Bounds on ground-state correlations in the extended Hubbard model on the square tube at n = 5/8

Spin-½ electrons move on an infinite one-dimensional lattice with sites A, B, C and D in each cell. Each cell's bonds, with the far end's cell offset in brackets, are of two types:
  α (legs): A–A(1), B–B(1), C–C(1), D–D(1)
  β (rungs): A–B, A–D, B–C, C–D
Each site has four bonds.

  H = Σ_bonds [−t T_ij + V n_i n_j] + Σ_sites U d_i,

with T_ij = Σ_σ (c†_iσ c_jσ + h.c.), n_i = n_i↑ + n_i↓ and d_i = n_i↑ n_i↓. Here t = 1, V = 1.5 and U = 1. There are n = 5/8 electrons per site, or 5/2 per cell, and e is the ground-state energy per site. What can be proved about ⟨d(A0)⟩ and ⟨T(A0,A1)⟩ and about other local means, in any ground state averaged over the translations and point symmetries of H? Sites are named by position, so B1 is site B of cell 1.

Bounds and proved ranges are rounded outwards (lower ends down, upper ends up), and a tiny safety margin can shift even round values. Percentages and ratios come from the printed numbers.

Averaging also over spin rotations changes none of the means bounded here. The state's expectation values (moments) have the given density, and obey four more kinds of constraint. Minimizing and maximizing a mean over all symmetric moments that do so is a semidefinite program, whose dual certifies the range.

Positivity: ⟨O†O⟩ ≥ 0 for every O on one bond, and for all linear combinations of the following. Operators are taken from windows: those of radius 0 to 3, counted in bonds, around the sites A0 A1 hold 2, 8, 16 and 24 sites. The largest supplies c_i; b_i. That of radius 1 supplies S_i; {n_i, n_i²}; c_i c_i; c†_i c_j; c_i c_j; ñ_i c_j; S_i c_j; c†_i c_j c_j. Here a pair i, j is a bond; ñ_i = n_i − 1; b_iσ = (2n_i,−σ − 1)c_iσ; S is the spin. Adjoints and all spin components are included. Positivity is also imposed for all O on the sites A0 B0 A1 B1. These involve 818 moments and give e ≥ −0.779.

Energy: a ground state lies below every trial state. Uncorrelated sites, filled at random so as to minimize just the on-site terms, have energy 75/64. A Hartree–Fock state in a tripled cell (densities that differ by up to 1.24 on equivalent sites) gives e ≤ −0.474. Matrix-product states of bond dimension 16, 40 and 100 give e ≤ −0.360, −0.424 and −0.478. So the moments' energy is held below −0.478.

Stationarity: ⟨[H, O]⟩ = 0 for every number-conserving O. A search among O of low degree gave two independent equations with no new moments.

Stability: the state is a ground state of H − μN for some chemical potential μ, so ⟨O†[H − μN, O]⟩ ≥ 0. This is imposed for linear combinations of one-site operators from the window of radius 1. Since μ is unknown, they have to conserve N. For Hermitian O it is the sum rule ⟨[O, [H, O]]⟩ ≥ 0, and with X_ij = Σ_σ (c†_iσ c_jσ + h.c.) n_i,−σ:
  O = d(A0) gives 2⟨X(A0,B0)⟩ + 2⟨X(A0,A1)⟩ ≥ 0;
  O = n(A0) gives 2⟨T(A0,B0)⟩ + 2⟨T(A0,A1)⟩ ≥ 0.

The table has the proved ranges as constraints are added, and then as some are weakened again.
constraints | ⟨d(A0)⟩ | ⟨T(A0,A1)⟩ | seconds
single bonds and energy | 0.000 to 0.304 | −0.433 to 1.251 | 0.1
positivity and energy | 0.025 to 0.264 | 0.073 to 1.036 | 7
+ stationarity | 0.038 to 0.241 | 0.075 to 1.032 | 8
+ stability | 0.038 to 0.241 | 0.075 to 1.032 | 8
no energy ceiling | 0.000 to 0.313 | −0.192 to 1.080 | 7
no energy ceiling and no stability | 0.000 to 0.313 | −1.080 to 1.080 | 6
For ⟨d(A0)⟩, stationarity narrows the range by 15%. With no ceiling it is 1.5 times as wide. For ⟨T(A0,A1)⟩, stationarity narrows the range hardly at all. With no ceiling it is 1.3 times as wide, and there stability cuts 41% of the range.

With all constraints, and P_ij = c†_i↑ c†_i↓ c_j↓ c_j↑ + h.c., the proved ranges are these, beside uncertified values.
mean | bonds apart | proved range | best trial state | mean field
⟨d(A0)⟩ | 0 | 0.038 to 0.241 | 0.150 | 0.148
⟨T(A0,A1)⟩ | 1 | 0.075 to 1.032 | 0.597 | 0.731
⟨T(A0,B0)⟩ | 1 | 0.070 to 0.966 | 0.607 | 0.457
⟨T(B0,D0)⟩ | 2 | −0.803 to 0.973 | 0.116 | −0.083
⟨T(A0,B1)⟩ | 2 | −0.166 to 0.447 | 0.216 | 0.257
⟨T(A0,A2)⟩ | 2 | −0.660 to 0.789 | 0.098 | 0.104
⟨S(A0)·S(B0)⟩ | 1 | −0.175 to 0.051 | −0.040 | −0.020
⟨S(A0)·S(A1)⟩ | 1 | −0.175 to 0.048 | −0.039 | −0.071
⟨S(B0)·S(D0)⟩ | 2 | −0.347 to 0.250 | −0.003 | −0.005
⟨S(A0)·S(A2)⟩ | 2 | −0.324 to 0.250 | −0.005 | −0.002
⟨n(A0) n(A1)⟩ | 1 | 0.009 to 0.400 | 0.187 | 0.195
⟨n(A0) n(B0)⟩ | 1 | 0.006 to 0.402 | 0.196 | 0.181
⟨n(A0) n(A2)⟩ | 2 | 0.000 to 1.025 | 0.463 | 0.287
⟨n(A0) n(B1)⟩ | 2 | 0.197 to 0.949 | 0.464 | 0.474
⟨n(B0) n(D0)⟩ | 2 | 0.000 to 1.050 | 0.443 | 0.586
⟨P(A0,B0)⟩ | 1 | −0.275 to 0.373 | 0.062 | 0.026

The sign of the spin correlation is left open for ⟨S(A0)·S(B0)⟩, ⟨S(A0)·S(A1)⟩, ⟨S(B0)·S(D0)⟩ and ⟨S(A0)·S(A2)⟩. The ranges exclude none of the mean-field values. The energy itself is known to 18% of the 1.650 gained over the uncorrelated sites: −0.779 ≤ e ≤ −0.478.